Limits on short-range order in an alloy on the trillium lattice

The infinite trillium lattice has sites (2,1,−1), (0,0,0), (−1,2,1), (1,−1,2), repeated with periods (4,0,0), (0,4,0) and (0,0,4), with metric R² = x² + y² + z². A fraction θ of the sites hold solute atoms (n = 1), and the rest host atoms (n = 0). Each symmetry class of pairs has a mean P = ⟨nᵢnⱼ⟩ and a Warren–Cowley parameter α = (P − θ²)/(θ − θ²).

class | R² | example | pairs per site
1 | 6 | (2,1,−1) to (0,0,0) | 3
2 | 14 | (0,0,0) to (3,2,1) | 6

Bound α₂ from both sides, over all arrangements with (θ, α₁) = (2/5, 0.1), (2/5, −0.2), (1/3, 0.8) or (1/3, 0.3).

An inequality that holds in every state of a small cluster can be averaged over all the cluster's symmetry images. That makes it a linear constraint on the moments (θ, P₁, P₂) in any configuration, periodic or not. Below, a, b, c, … are the values on a cluster's sites, in order, and brackets give the classes of their pairs. Coexisting domains of periodic structures attain any weighted mean of their moments.

For (2/5, 0.1), P = (4 + 6α)/25.
On the equilateral triangle a (−2,1,−1), b (0,0,0), c (−1,2,1) [all pairs in class 1], the integer N = a+b+c has ⟨N⟩ = 3θ and ⟨N²⟩ = 3θ + 6P₁, so (N−1)(N−2) ≥ 0 gives L₁ = 1 − 3θ + 3P₁ ≥ 0.
P₁ = (3θ + L₁ − 1)/3 ≥ 1/15, so α₁ ≥ −7/18. Let I be solute atoms only where z ≡ 0 mod 3 (12-site cell, space group P4₁2₁2), with moments (1/3, 0, 1/9). Let II be solute atoms only where y ≡ 1 mod 2 (4-site cell, space group C222₁), with moments (1/2, 1/6, 1/6). The mixture (3/5) I + (2/5) II attains it.
On (2,1,−1), (0,0,0) [in class 1], L₂ = ⟨b(1−a)⟩ = θ − P₁ ≥ 0.
P₁ = θ − L₂ ≤ 2/5, so α₁ ≤ 1. Let III be the pure host, with moments (0, 0, 0). Let IV be the pure solute, with moments (1, 1, 1). The mixture (3/5) III + (2/5) IV attains it.

Now fix α₁ = 0.1, so that P₁ = 23/125.
On the equilateral triangle a (1,3,−2), b (0,0,0), c (3,2,1) [all pairs in class 2], (a+b+c−1)(a+b+c−2) ≥ 0 gives L₃ = 1 − 3θ + 3P₂ ≥ 0.
P₂ = (3θ + L₃ − 1)/3 ≥ 1/15, so α₂ ≥ −7/18. Let V be solute atoms only at (2,1,−9), (2,1,−5), (2,1,−1), (0,0,0), (0,4,0), (−5,−2,1), (−1,−2,1), (3,10,1), (0,0,4), with periods (4,0,4), (0,4,4), (8,8,−8) (24-site cell, space group P3₁21), with moments (3/8, 1/8, 1/24). Let VI be solute atoms only where y − z ≡ 0, 2, 6, 9, 12 mod 16 (16-site cell, space group P222₁), with moments (3/8, 1/6, 1/24). Let VII be solute atoms only where y + z ≡ 0, 1, 7 mod 8 (8-site cell, space group P222₁), with moments (1/2, 1/3, 1/6). The mixture (48/125) V + (52/125) VI + (1/5) VII attains it.
On (0,0,0), (3,2,1), (1,3,2) [bc in class 1; ab, ac in 2], (b+c−a)(b+c−a−1) ≥ 0 gives L₄ = θ + P₁ − 2P₂ ≥ 0.
P₂ = (θ + P₁ − L₄)/2 ≤ 73/250, so α₂ ≤ 11/20. Let VIII be solute atoms only where 2x + y + z ≡ 0, 1, 3 mod 8 (8-site cell, space group P4₃), with moments (1/2, 1/6, 1/3). The mixture (69/250) III + (81/125) VIII + (19/250) IV attains it. These bounds on α₂ span 56% of a lone pair's range, −2/3 to 1.

For (2/5, −0.2), P = (4 + 6α)/25, so P₁ = 14/125.
On the tetrahedron a (0,0,0), b (3,2,1), c (1,3,2), d (2,1,3) [bc, bd, cd in 1; ab, ac, ad in 2], N = a+b+c+d has ⟨N⟩ = 4θ and ⟨N²⟩ = 4θ + 6P₁ + 6P₂, so (N−1)(N−2) ≥ 0 gives L₅ = 1 − 4θ + 3P₁ + 3P₂ ≥ 0.
P₂ = (4θ + L₅ − 1 − 3P₁)/3 ≥ 11/125, so α₂ ≥ −3/10. Let IX be solute atoms only where x ≡ 0 mod 4 (4-site cell, space group R32), with moments (1/4, 0, 0). The mixture (32/125) IX + (36/125) V + (57/125) II attains it.
On the sites of L₅, N = b+c+d−a has ⟨N⟩ = 2θ and ⟨N²⟩ = 4θ + 6P₁ − 6P₂, so N(N−1) ≥ 0 gives L₆ = θ + 3P₁ − 3P₂ ≥ 0.
P₂ = (θ + 3P₁ − L₆)/3 ≤ 92/375, so α₂ ≤ 16/45. The mixture (17/125) III + (24/125) I + (84/125) VIII attains it. These bounds on α₂ span 39% of a lone pair's range, −2/3 to 1.

For (1/3, 0.8), P = (1 + 2α)/9, so P₁ = 13/45.
On (2,1,−1), (0,0,0), (−1,2,1) [ab, bc in 1; ac in 2], (a−b+c)(a−b+c−1) ≥ 0 gives L₇ = θ − 2P₁ + P₂ ≥ 0.
P₂ = 2P₁ + L₇ − θ ≥ 11/45, so α₂ ≥ 3/5. The mixture (8/15) III + (4/15) VII + (1/5) IV attains it.
P₂ = (θ + P₁ − L₄)/2 ≤ 14/45, so α₂ ≤ 9/10. The mixture (3/5) III + (2/15) VIII + (4/15) IV attains it. These bounds on α₂ span 20% of a lone pair's range, −1/2 to 1. They rule out α₂ = 0.

For (1/3, 0.3), P = (1 + 2α)/9, so P₁ = 8/45.
On the tetrahedron a (2,1,−1), b (0,0,0), c (−1,2,1), d (1,−1,2) [ab, bc, bd in 1; ac, ad, cd in 2], N = a−b+c+d has ⟨N⟩ = 2θ and ⟨N²⟩ = 4θ − 6P₁ + 6P₂, so N(N−1) ≥ 0 gives L₈ = θ − 3P₁ + 3P₂ ≥ 0.
P₂ = (3P₁ + L₈ − θ)/3 ≥ 1/15, so α₂ ≥ −1/5. Let X be solute atoms only where y + z ≡ 0 mod 8 (8-site cell, space group P222₁), with moments (1/4, 1/12, 0). The mixture (1/15) III + (8/15) X + (2/5) VII attains it.
P₂ = (θ + P₁ − L₄)/2 ≤ 23/90, so α₂ ≤ 13/20. The mixture (13/30) III + (7/15) VIII + (1/10) IV attains it. These bounds on α₂ span 57% of a lone pair's range, −1/2 to 1.

The searches whose results were kept took 0.04 s, with candidate clusters and inequalities already listed.